Ground state of 6 logarithmic charges on the interval (−2, 3) beside 3 fixed charges

6 classical unit charges move on the interval (−2, 3), with the pair energy −ln|x − x′|. Each also has the energy U(x) = −ln|x + 2| − 2 ln|x| − 3 ln|x − 3|, from a charge 1 fixed at −2, a charge 2 fixed at 0 and a charge 3 fixed at 3. Find the lowest energy E₀, and how many charges lie on each side of 0.

Bounds, including the cost of any other n, are rounded outwards (lower ones down, upper ones up). Gaps come from the printed bounds.

With the order fixed, and the number n of charges left of 0, every term is convex, so the energy lies above its tangent plane and a stationary point is that sector's minimum. Following Stieltjes, let y = Π(x − x_i). The force on x_i from the other mobile charges is y″/(2y′), and must equal U′ = −1/(x + 2) − 2/x − 3/(x − 3). So (x³ − x² − 6x)y″ + (12x² + 2x − 24)y′ vanishes at all 6 zeros of y, and is a multiple of y. The leading power fixes the factor as 102x + λ, with λ still free.

Moving 102xy to the left leaves a tridiagonal eigenvalue problem for λ:
1 ↦ −102x
x ↦ −90x² + 2x − 24
x² ↦ −76x³ + 2x² − 60x
x³ ↦ −60x⁴ − 108x²
x⁴ ↦ −42x⁵ − 4x⁴ − 168x³
x⁵ ↦ −22x⁶ − 10x⁵ − 240x⁴
x⁶ ↦ −18x⁶ − 324x⁵
The leading minors of λ minus this matrix, by the three-term recursion, are
λ
λ² − 2λ − 2448
λ³ − 4λ² − 7844λ + 4896
λ⁴ − 4λ³ − 16052λ² + 21312λ + 20093184
λ⁵ − 26148λ³ − 2576λ² + 99245952λ + 31021056
λ⁶ + 10λ⁵ − 36228λ⁴ − 223736λ³ + 261024352λ² + 808655616λ − 202229084160
λ⁷ + 28λ⁶ − 43176λ⁵ − 875840λ⁴ + 443380048λ³ + 5525455680λ² − 895098428928λ − 3861241602048

The last has 7 real roots. Each gives a y with a different n, as isolating its zeros in interval arithmetic shows, so every sector is covered. Σx and E use the unrounded zeros.
λ | Σx | zeros | n | E, at least
−174.58 | −7.117 | −1.912, −1.712, −1.419, −1.064, −0.684, −0.327 | 6 | −15.6312
−111.979 | −4.272 | −1.896, −1.66, −1.316, −0.899, −0.46, 1.958 | 5 | −23.4133
−56.023 | −1.728 | −1.876, −1.593, −1.179, −0.67, 1.415, 2.175 | 4 | −27.6610
−4.241 | 0.625 | −1.848, −1.5, −0.972, 0.974, 1.675, 2.298 | 3 | −28.776382
47.831 | 2.992 | −1.805, −1.339, 0.652, 1.252, 1.846, 2.386 | 2 | −26.8706
104.221 | 5.556 | −1.712, 0.444, 0.928, 1.457, 1.981, 2.457 | 1 | −21.7306
166.77 | 8.399 | 0.317, 0.697, 1.147, 1.625, 2.094, 2.518 | 0 | −12.8523
Each sector attains its E, so −28.776382 ≤ E₀ ≤ −28.776381, with n = 3. Any other n costs at least 1.1 more. For n = 3, y ≈ x⁶ − 0.6254x⁵ − 7.629x⁴ + 2.471x³ + 17.00x² − 1.786x − 10.11.

Cluster bounds, for comparison. Averaging over all subsets of m charges, E is 30/(m(m − 1)) times the mean energy of a subset in the weaker field tU, with t = (m − 1)/5. The same equation gives a subset's minimum. The last column is the gap per pair, relative to the unit coupling.
m | t | best positions | minimum | factor | lower bound | gap
2 | 1/5 | −1.689, 1.893 | −2.76721 | 15 | −41.509 | 85%
3 | 2/5 | −1.809, −0.931, 1.938 | −6.70337 | 5 | −33.517 | 32%
4 | 3/5 | −1.808, −1.146, 1.177, 2.192 | −12.69417 | 5/2 | −31.736 | 20%
5 | 4/5 | −1.852, −1.448, −0.84, 1.322, 2.183 | −19.76804 | 3/2 | −29.653 | 5.8%